Two-photon Rabi model with a Stark term: which of two sectors lies lower

A doublet (σz = ±1, σ₊ = σ₋† = |↑⟩⟨↓|) couples to an untruncated oscillator a. In units of a's quantum,
H = a†a + σz + 0.5σz a†a + 0.4(a² + a†²)(σ₊ + σ₋).
E₁ is the lowest energy among the states that H connects to |0,↓⟩ (no quanta), and E₂ the same for |1,↑⟩. Enclose E₂ − E₁.

Bounds, which may include a small safety margin, are rounded outwards (lower ones down, upper ones up), and pivots are rounded down. Gaps come from the printed numbers.

First sector. a²σ₊ annihilates |0,↓⟩, and a†²σ₊ and a†²σ₋ alternately generate |0,↓⟩, |2,↑⟩, |4,↓⟩, |6,↑⟩, |8,↓⟩, …. In this chain d(n) = ⟨n|H|n⟩ and β(n) = ⟨n−1|H|n⟩², counting sites from 0.
|4j,↓⟩: d(2j) = 4j − 1 − 0.5(4j) = 2j − 1, β(2j) = 0.16(4j)(4j−1).
|4j+2,↑⟩: d(2j+1) = (4j+2) + 1 + 0.5(4j+2) = 6j + 4, β(2j+1) = 0.16(4j+2)(4j+1).
Thus d = −1, 4, 1, 10, 3, 16, 5, 22, … and β = 0, 0.32, 1.92, 4.8, 8.96, 14.4, 21.12, 29.12, ….

Second sector. a²σ₋ annihilates |1,↑⟩, and a†²σ₋ and a†²σ₊ alternately generate |1,↑⟩, |3,↓⟩, |5,↑⟩, |7,↓⟩, |9,↑⟩, ….
|4j+1,↑⟩: d(2j) = (4j+1) + 1 + 0.5(4j+1) = 6j + 2.5, β(2j) = 0.16(4j+1)(4j).
|4j+3,↓⟩: d(2j+1) = (4j+3) − 1 − 0.5(4j+3) = 2j + 0.5, β(2j+1) = 0.16(4j+3)(4j+2).
Thus d = 2.5, 0.5, 8.5, 2.5, 14.5, 4.5, 20.5, 6.5, … and β = 0, 0.96, 3.2, 6.72, 11.52, 17.6, 24.96, 33.6, ….

In the first sector, ψ = (50, −7, 6, −1) has Σψ² = 2586 and Σdψ² = −2500 + 196 + 36 + 10 = −2258, and the links subtract 2(350√0.32 + 42√1.92 + 6√4.8) ≥ 538.6, so ⟨H⟩ ≤ (−2258 − 538.6)/2586 ≤ −1.081. For any weight q > 0, a link can lower the energy by at most qψ(n)² + (β/q)ψ(n−1)², by a completed square. So H ≥ diag R, with R(n) = d(n) − q(n) − β(n+1)/q(n+1) and q(0) = 0. In the second sector, q(2j) = 0.8(4j+1) and q(2j+1) = 0.25(4j+3) give, for n ≥ 1,
R(2j) = 6j + 2.5 − 0.8(4j+1) − 0.64(4j+2) = 0.24j + 0.42,
R(2j+1) = 2j + 0.5 − 0.25(4j+3) − 0.2(4j+4) = 0.2j − 1.05.
Beyond site 8, R(n) ≥ R(9) = −0.25 ≥ x = −0.464, so there the pivots of H − x, eliminated inwards by p(n) = d(n) − x − β(n+1)/p(n+1), are at least q(n). From q(9) = 4.75, rounding down:
p(8): 26.964 − 54.72/4.75 → 15.444
p(7): 6.964 − 43.52/15.444 → 4.146
p(6): 20.964 − 33.6/4.146 → 12.859
p(5): 4.964 − 24.96/12.859 → 3.022
p(4): 14.964 − 17.6/3.022 → 9.14
p(3): 2.964 − 11.52/9.14 → 1.703
p(2): 8.964 − 6.72/1.703 → 5.018
p(1): 0.964 − 3.2/5.018 → 0.326
p(0): 2.964 − 0.96/0.326 → 0.019
All are positive, so E₂ ≥ −0.464 > −1.081 ≥ E₁.

Conversely, for E₂, ψ = (17, −50, 18, −26, 9, −12, 4, −4, 1) has Σψ² = 4047 and Σdψ² = 722.5 + 1250 + 2754 + 1690 + 1174.5 + 648 + 328 + 104 + 26.5 = 8697.5, and the links subtract 2(850√0.96 + 900√3.2 + 468√6.72 + 234√11.52 + 108√17.6 + 48√24.96 + 16√33.6 + 4√43.52) ≥ 10524.4, so ⟨H⟩ ≤ (8697.5 − 10524.4)/4047 ≤ −0.451. For E₁, q(2j) = 0.25(4j) and q(2j+1) = 0.8(4j+2) give
R(2j) = 2j − 1 − 0.25(4j) − 0.2(4j+1) = 0.2j − 1.2,
R(2j+1) = 6j + 4 − 0.8(4j+2) − 0.64(4j+3) = 0.24j + 0.48.
Beyond site 3, R(n) ≥ R(4) = −0.8 ≥ x = −1.089, and from q(4) = 2:
p(3): 11.089 − 8.96/2 → 6.609
p(2): 2.089 − 4.8/6.609 → 1.362
p(1): 5.089 − 1.92/1.362 → 3.679
p(0): 0.089 − 0.32/3.679 → 0.002
Hence 0.617 ≤ E₂ − E₁ ≤ −0.451 + 1.089 = 0.638.

With more digits, and the two gaps' sum relative to the splitting of about 0.626:
last site kept | E₁ | E₂ | both gaps/splitting | decided | time
1 | [−1.101, −1.063] | [−0.85, 0.11] | 1.6 | yes | 7 ms
4 | [−1.0858, −1.0833] | [−0.65, −0.39] | 0.42 | yes | 7 ms
7 | [−1.08449, −1.08434] | [−0.470, −0.447] | 0.037 | yes | 6 ms
11 | [−1.0844181, −1.0844136] | [−0.4592, −0.4575] | 0.0027 | yes | 6 ms
16 | [−1.084415886, −1.084415827] | [−0.458383, −0.458335] | 7.7e-5 | yes | 7 ms
So 0.626032 ≤ E₂ − E₁ ≤ 0.626081 from the last row, against 1.5 without the coupling. The last row's upper states have ⟨a†a⟩ ≈ 0.141 and ⟨σz⟩ ≈ −0.954, against ⟨a†a⟩ ≈ 4.42 and ⟨σz⟩ ≈ −0.656 (uncertified).

With the couplings scaled by λ:
λ | E₂ − E₁
0.25 | [1.44, 1.45]
0.5 | [1.30, 1.31]
0.75 | [1.04, 1.05]
1 | [0.626, 0.627]